Stark shift of S-methyl thioformate at 50 kV/cm

Treat S-methyl thioformate (SMILES CSC=O), with the dihedral O–C–S–C near 0°, as a rigid rotor with principal axes a, b and c, ignoring nuclear spin and any torsion or inversion (whose tunnelling can average away a component of a real dipole). Its calculated dipole (B3LYP/def2-SVPD) is 1.68 D along the a axis and 0.38 D along the b axis. With no angular momentum about the field, a state is a function of the field's direction n = (x, y, z) in the frame (a, b, c). In GHz, with its rounded rotational constants, a coupling of 0.5034 per D·kV/cm and L = −i n×∇ on the unit sphere,

H = 10.9 L_x² + 5 L_y² + 3.51 L_z² − 42.3x − 9.6y.

Bound its lowest eigenvalue E, and how well 50 kV/cm orients the dipole. All claims are about this model, not about experiment.

Bounds, including derived ones and any figure marked "at least", are rounded outwards (lower ones down, upper ones up), and the field term's minimum is rounded down. Gaps and percentages come from the printed bounds.

The field term alone gives E ≥ −43.3757. To use the kinetic energy, take Barta's bound E ≥ min Hψ/ψ with ψ = exp(k·n). The linear part of this local energy is (8.51k_x − 42.3)x + (14.41k_y − 9.6)y, when k_z = 0, and the rest is −10.9(n×k)_x² − 5(n×k)_y² − 3.51(n×k)_z². Cancelling the linear part, with k ≈ (4.97, 0.666, 0), proves E ≥ −129, worse than before. The better choice k = (1.8, 0.3, 0) has

Hψ/ψ ≈ −26.982x − 5.277y − 0.316x² + 3.791xy − 11.372y² − 17.181z².

Add 17.19(x² + y² + z² − 1), which is zero, and complete the squares:

16.87(x + 0.1123y − 0.7995)² + 5.605(y − 0.2004)² + 0.009z² − 28.201.

Done in exact fractions, this gives E ≥ −28.21.

From above, k = (2.2, 0.4, 0) has |⟨n⟩| = coth 2|k| − 1/(2|k|) = 0.7766542, with |k| = 2.236068, and energy (0.7766542/2.236068)(4.255·2.2² + 7.205·0.4² − 42.3·2.2 − 9.6·0.4). Hence E ≤ −26.102.

For a convergent ladder, keep the spherical harmonics up to J, and within the rest replace the field term by its minimum, about −43.3757. That lowers H and leaves only shell J + 1 coupled; higher shells lie above 3.51(J + 2)(J + 3) − 43.3757. At J = 0 the coupled levels solve E = −42.3²/[3(−34.87 − E)] − 9.6²/[3(−28.97 − E)], the rest of shell 1 lies at −27.48, and the bound is the least of all these.

J | lower | Ritz (upper) | gap/|E| | time
0 | −48 | 0 | 183% | 5 ms
1 | −36 | −21 | 57% | 6 ms
2 | −27.2 | −25.5 | 6.5% | 5 ms
3 | −26.219 | −26.149 | 0.27% | 5 ms
4 | −26.1912 | −26.1894 | 0.0069% | 6 ms
5 | −26.190680 | −26.190652 | 0.00011% | 7 ms
6 | −26.190674 | −26.190673 | 3.8×10⁻⁶% | 9 ms

So the exponentials miss E by 7.7% from below and 0.34% from above, and the ladder passes them at J = 2 and J = 3. Second-order perturbation theory, −(42.3²/8.51 + 9.6²/14.41)/3 = −72.2, is too low by at least 46. Harmonic libration about the field, with quanta 17.45 and 21.42, gives half their sum less 43.3757, or −23.94, too high by at least 2.2. Taken alone, the dipole along a gives [−25.544, −25.543] and the dipole along b gives [−1.9505, −1.9504]; their sum is too low by at least 1.3.

E is concave in the field, and its slope against the relative field is −√(42.3² + 9.6²)⟨cos⟩, for the angle between dipole and field. At 49.5 and 50.5 kV/cm it is at least −25.8549 and −26.52695, against at most −26.19067 midway. So (−25.8549 + 26.19067)/0.01 ≤ √(42.3² + 9.6²)⟨cos⟩ ≤ (−26.19067 + 26.52695)/0.01, and for S-methyl thioformate ⟨cos⟩ lies in [0.7740, 0.7753]. The last Ritz state has ⟨n⟩ = (0.764, 0.134, 0), uncertified, for a dipole along (0.975, 0.221, 0). The next eigenvalue of this H, 8.51 above E without a field, lies in [−2.272999, −2.272992] by the last row's matrices, which is 23.9176 to 23.9177 above it.

Gaps and ratios use the printed bounds unless stated. Intermediate decimals and uncertified values are each rounded from full precision. The comparisons with E use the table's best bounds, which are tighter than the worked exponentials'.